Partition function of an Ising spin glass on a prism over a 6-gon

Spins σ = ±1 on sites a to l have H = −ΣJσσ′ over 18 bonds.
J = 1: ef, ek, fl, gl, ij
J = −1: af, ci, gh, hi, jk
J = 3: bc, cd, kl
J = −3: ab, ag, bh, de, dj
Bound ln Z at kT = 3.

Bounds are rounded outwards (lower ones down, upper ones up), and the gaps between them come from the printed numbers.

As a trial state, keep only the tree ab, ag, bc, bh, cd, de, dj, fl, gl, ij, kl. Correlations multiply along it, with t₁ = tanh(1/3) = 0.3215 and t₃ = tanh(1) = 0.7616, so the other bonds' J⟨σσ⟩ are: af via gl, t₁²t₃; ci via dj, t₁t₃²; ef via dcbagl, −t₁²t₃⁵; ek via dcbagl, −t₁t₃⁶; gh via ab, t₃³; hi via bcdj, −t₁t₃⁴; jk via dcbagl, t₁t₃⁶. Gibbs–Bogoliubov adds (t₁²t₃ + t₁t₃² + t₃³ − t₁t₃⁴ − t₁²t₃⁵)/T to 12 ln 2 + 8 ln cosh(1) + 3 ln cosh(1/3), so ln Z ≥ 12.142. Retuning the tree's correlations gives 12.174, with ag moving most, to −0.85.

If a random tree contains each bond with probability ρ, then H is the mean of tree models with couplings J/ρ, and convexity bounds ln Z from above. With the two trees
ab, ag, bc, cd, dj, ef, fl, gh, hi, jk, kl
ab, af, ag, bc, bh, ci, de, ek, gl, ij, kl
equally likely, ln Z ≤ 12 ln 2 + 4 ln cosh(1) + 5 ln cosh(2/3) + 2 ln cosh(2) ≤ 13.741. Weighting all spanning trees by Π|J| makes ρ = |J| times the effective resistance: it runs from about 0.43 on gh to about 0.82 on kl. The unrounded values give 13.587.

Any n sites can hold Σρ ≤ n − 1, and within that limit the best ρ evens out |J|/ρ. Taking the densest part each time, and then contracting it, gives the bonds among a, b, g, h, with Σ|J| = 10 for three tree bonds; then the rest, with Σ|J| = 24 for eight tree bonds. So ln Z ≤ 12 ln 2 + 3 ln cosh(10/9) + 8 ln cosh(1) ≤ 13.351, whatever the signs.

Splitting Z by the relative signs of some spins merges them into one, which feels the sum of their fields. Each line bounds one branch's ln Z with its own best ρ, after any constant ΣJσσ′/T among the merged spins.
e = j: field −6d + f + i; 11 ln 2 + ln cosh(2) + 3 ln cosh(10/9) + 4 ln cosh(1) + 2 ln cosh(2/3) ≤ 12.6623
e = −j: field f − i + 2k; 11 ln 2 + 3 ln cosh(10/9) + 3 ln cosh(1) + 4 ln cosh(3/4) ≤ 11.5216
e = j = c: field 3b − 3d + f; 10 ln 2 + 3 ln cosh(10/9) + 3 ln cosh(1) + 2 ln cosh(2/3) + ln cosh(1/3) ≤ 10.265
e = j = −c: field −3b − 9d + f + 2i; 10 ln 2 + ln cosh(3) + 3 ln cosh(10/9) + 3 ln cosh(1) + 2 ln cosh(2/3) ≤ 12.520
e = −j = c: field 3b + 3d + f − 2i + 2k; 10 ln 2 + 3 ln cosh(10/9) + 6 ln cosh(1) ≤ 11.097
e = −j = −c: field −3b − 3d + f + 2k; 10 ln 2 + 3 ln cosh(10/9) + 5 ln cosh(1) + ln cosh(1/3) ≤ 10.718
The table sums Z over these branches and those of further splits, giving each its own retuned tree for the lower bound. The spins are picked greedily for the upper bound, in an untimed search. Gaps are relative to ln Z − 12 ln 2, which by enumeration is 4.040.
spins merged | ln Z ≥ | ln Z ≤ | gap | time
ej | 12.241 | 12.940 | 17% | 0.1 s
ejc | 12.256 | 12.933 | 17% | 0.2 s
ejch | 12.308 | 12.646 | 8.4% | 0.3 s
ejcha | 12.340 | 12.424 | 2.1% | 0.4 s
ejchal | 12.358 | 12.359 | 0.025% | 0.1 s

Of six rings of 4 bonds, bcih and dekj are frustrated. Enumeration gives the levels −28 (×2), −26 (×10), −24 (×10), −22 (×14), … and ln Z = 12.358. Bethe's choice ρ = 1 gives 12.334, which the bounds already show to be too low. At other temperatures, without branching, ln Z is bounded as follows.
T | tree ≥ | exact | reweighted ≤
12 | 8.57 | 8.60 | 8.68
6 | 9.34 | 9.43 | 9.72
3/2 | 20.25 | 20.44 | 23.55
3/4 | 38.28 | 38.34 | 46.03